Young-diagram inequalities for the SU(5) chain of linked squares

For each n ∈ ℤ, the sites aₙ, bₙ, cₙ and dₙ have five states (colours), P swaps two sites, and

H = Σₙ [P(aₙ, bₙ) + P(aₙ, cₙ) + P(bₙ, dₙ) + P(cₙ, dₙ) + P(dₙ, aₙ₊₁)].

Bound the ground-state energy per cell, e, in exact rationals.

Bounds and percentage ranges are rounded outwards (lower ends down, upper ends up), but values after ≈ are rounded to the nearest. The gap and percentages come from the printed bounds.

Averaged over n, let x = ⟨P(aₙ, bₙ) + P(aₙ, cₙ) + P(bₙ, dₙ) + P(cₙ, dₙ)⟩/4 and y = ⟨P(dₙ, aₙ₊₁)⟩, so that e = 4x + y. A block here is two groups of sites, with one coupling inside each and one between them. The sum P(A) of all swaps in a group equals Σ(column − row) over the boxes of its Young diagram, which has at most five rows and is written by row lengths. The swaps across are P(A; B) = P(A ∪ B) − P(A) − P(B), and α⊗β → γ gives the diagrams of A, B and A ∪ B. A block's lowest level, averaged over its images under the lattice's symmetries, is a linear inequality on the means, and a linear program combines these.

Single bonds give x ≥ −1 and y ≥ −1, so e ≥ −4 − 1 = −5. Such blocks of three, four, five or six gain nothing in x and y alone.

Bring in the uncoupled p = ⟨P(bₙ, aₙ₊₁) + P(cₙ, aₙ₊₁) + P(dₙ, bₙ₊₁) + P(dₙ, cₙ₊₁)⟩/4, which must cancel in the end:
- 2P(c₁, a₂; d₁) − P(c₁, a₂) is least for [11]⊗[1] → [111], at 2(−3 + 1) − (−1) = −3, tied with [2]⊗[1] → [21], so 2x + 2y − p ≥ −3.
- P(b₁, c₁, b₂, c₂; d₁, a₂) − P(d₁, a₂) is least for [1111]⊗[2] → [21111], at (−9 + 6 − 1) − 1 = −5, tied with [211]⊗[11] → [21111], [211]⊗[2] → [2211] and [22]⊗[2] → [222], so 4x − y + 4p ≥ −5.
Then e = (16/7)x + (4/7)(2x + 2y − p) + (1/7)(4x − y + 4p) ≥ −16/7 − 12/7 − 5/7 = −33/7 ≈ −4.7143. An optimal point is x = −1, y = −5/7, p = −3/7.

Bring in the uncoupled q = ⟨P(bₙ, cₙ)⟩, which must cancel in the end:
- 3P(b₁, c₁, a₂; d₁) − P(b₁, c₁, a₂) is least for [111]⊗[1] → [1111], at 3(−6 + 3) − (−3) = −6, tied with [21]⊗[1] → [211] and [3]⊗[1] → [31], so 6x + 3y − 2p − q ≥ −6.
- P(b₁, c₁) is ±1, so q ≥ −1.
Then e = (4/5)x + (1/5)(4x − y + 4p) + (2/5)(6x + 3y − 2p − q) + (2/5)q ≥ −4/5 − 1 − 12/5 − 2/5 = −23/5 = −4.6. An optimal point is x = −1, y = −3/5, p = −2/5, q = −1.

All two-group blocks of up to six among seven consecutive sites (ordered a₁, b₁, c₁, d₁, a₂, …), with 11 unknowns, give e ≥ −489/107 ≈ −4.5701 from 7 inequalities, a separate certificate that is not printed. The uncoupled p and q were picked with hindsight, by trying subsets of the means in this program's certificate.

From above, take products of antisymmetrized blocks. A swap is −1 inside one, and between blocks its mean is the chance of equal colours. Periods of 1, 2 and 3 cells were searched.
- Single sites, repeated every cell: give colour 1 to a₁, colour 2 to b₁, c₁ and colour 3 to d₁. Then x = 0 and y = 0, so e ≤ 0.
- Pairs, repeated every cell: antisymmetrize a₁b₁ in colours {1, 2} and c₁d₁ in colours {3, 4}. Then x = (−2×1 + 2×0)/4 = −1/2 and y = 0, so e ≤ −2.
- Up to five sites, repeated every two cells: antisymmetrize a₁b₁c₁d₁ in colours {1, 2, 3, 4} and a₂b₂c₂d₂ in colours {1, 2, 3, 5}. Then x = −1 and y = 3/16, so e ≤ −61/16 = −3.8125.

Numerically, weighted clusters of 7 sites certify e ≥ −4.361 (0.1 s for the best cluster tried), and a matrix-product state of bond dimension 32 certifies e ≤ −4.105 (14 s). The gap between the rational bounds −489/107 (from all two-group blocks) and −61/16 is 0.758, about 15% of the best upper bound's depth below the infinite-temperature energy of 1. By the numerical bounds, the rational lower bound's own error is 27 to 62% of that gap.

The matrix-product state has x = −0.936, y = −0.361, p = 0.052 and q = −0.999 (uncertified).